Certified correlations of the spin-(3/2, 1) Heisenberg asymmetric sawtooth chain

Each cell n ∈ ℤ has spins aₙ and bₙ of lengths 3/2 and 1 (ħ = 1), and

H = Σₙ [aₙ·bₙ − 0.75 bₙ·aₙ₊₁ + 0.75 aₙ·aₙ₊₁].

Bound the mean of O = bₙ·bₙ₊₁, averaged over n, in every ground state, and then other correlations.

Bounds are rounded outwards (lower ones down, upper ones up). Widths come from the printed bounds.

The spectrum of O runs from −2 to 1. A matrix-product state of bond dimension χ = 48 has energy at most U = −4.98 per cell. A ground state of H is a trial state for H + tΣₙO, so if that operator's energy is at least L(t), then t⟨O⟩ ≥ L(t) − U.

For t = 1, that operator is the sum of the translates of

K = 0.35 a₁·b₁ + 0.65 a₂·b₂ + 0.8 b₁·a₂ − 1.55 b₂·a₃ + 0.45 a₁·a₂ + 0.3 a₂·a₃ + b₁·b₂.

The lowest sectors of K begin at −6.4503 for total spin 3/2, −6.444 for 5/2 and −5.591 for 7/2. So ⟨O⟩ ≥ (−6.451 + 4.98)/1 ≥ −1.471.

For t = −0.5, take

K = 0.1 a₁·b₁ + 0.9 a₂·b₂ − b₁·a₂ + 0.25 b₂·a₃ + 0.4 a₁·a₂ + 0.35 a₂·a₃ − 0.5 b₁·b₂.

The lowest sectors of K begin at −4.619 for total spin ½, −4.682 for 3/2 and −4.324 for 5/2. So ⟨O⟩ ≤ (−4.682 + 4.98)/(−0.5) ≤ −0.596.

Averaged over translations, any state's density matrix on the consecutive sites b₁, a₂, b₂, a₃, b₃, a₄ (written b₁…a₄) has equal marginals on its first and last four spins. Minimizing the energy over all such matrices, at round values of t picked with hindsight from the optimization below, gives:

t | L(t) | ⟨O⟩
−2 | −4.787 | ≤ −0.096
−1 | −4.297 | ≤ −0.683
−0.5 | −4.583 | ≤ −0.794
1 | −6.287 | ≥ −1.307
2 | −7.547 | ≥ −1.284
5 | −11.554 | ≥ −1.315

With t optimized for each side, and shown rounded, the interval closes as follows. Each row rests on separate certificates, which are not printed. Widths are fractions of the operator's spectral range.

best cluster tried of each length, by L(0) | L(0) | best t (lower, upper) | ⟨O⟩ | width | time
a₁…b₂ | −5.596 | 3.72, −0.6753 | −1.791 to −0.291 | 50% | 0.08 s
a₁…a₃ | −5.183 | 1.13, −0.6103 | −1.467 to −0.629 | 28% | 0.2 s
b₁…a₄ | −5.111 | 1.9, −0.715 | −1.284 to −0.843 | 15% | 0.8 s

Without any U, b₁…a₄ allows −1.501 to 1; with U = −4.312 (χ = 1), −1.426 to −0.016; with U = −4.808 (χ = 2), −1.346 to −0.608; with U = −4.928 (χ = 4), −1.307 to −0.771.

The same method bounds other means. The last two columns, from the density matrix that gives L(0) and from the trial state, are uncertified.

operator | spectral range | proved on b₁…a₄ | width | at L(0) | trial state
aₙ·bₙ | 4 | −2.319 to −1.799 | 13% | −2.097 | −2.049
bₙ·aₙ₊₁ | 4 | 1.243 to 1.5 | 6.4% | 1.430 | 1.416
aₙ·aₙ₊₁ | 6 | −2.778 to −2.296 | 8.0% | −2.589 | −2.492
(aₙ·bₙ)² | 5.25 | 4.183 to 5.641 | 28% | 4.964 | 4.839
(bₙ·aₙ₊₁)² | 5.25 | 2.135 to 2.311 | 3.4% | 2.219 | 2.214
bₙ·bₙ₊₁ | 3 | −1.284 to −0.843 | 15% | −1.110 | −1.039
aₙ·bₙ₊₁ | 4 | 1.196 to 1.5 | 7.6% | 1.449 | 1.363
bₙ·aₙ₊₂ | 4 | −1.829 to −0.993 | 21% | −1.462 | −1.331
aₙ·aₙ₊₂ | 6 | 1.534 to 2.25 | 12% | 2.135 | 1.816

These averages over n have consequences. The spins aₙ and bₙ are entangled for at least some n, as −1.799 < −1.5, the limit for separable states. The spins aₙ and aₙ₊₁ are entangled for at least some n, as −2.296 < −2.25.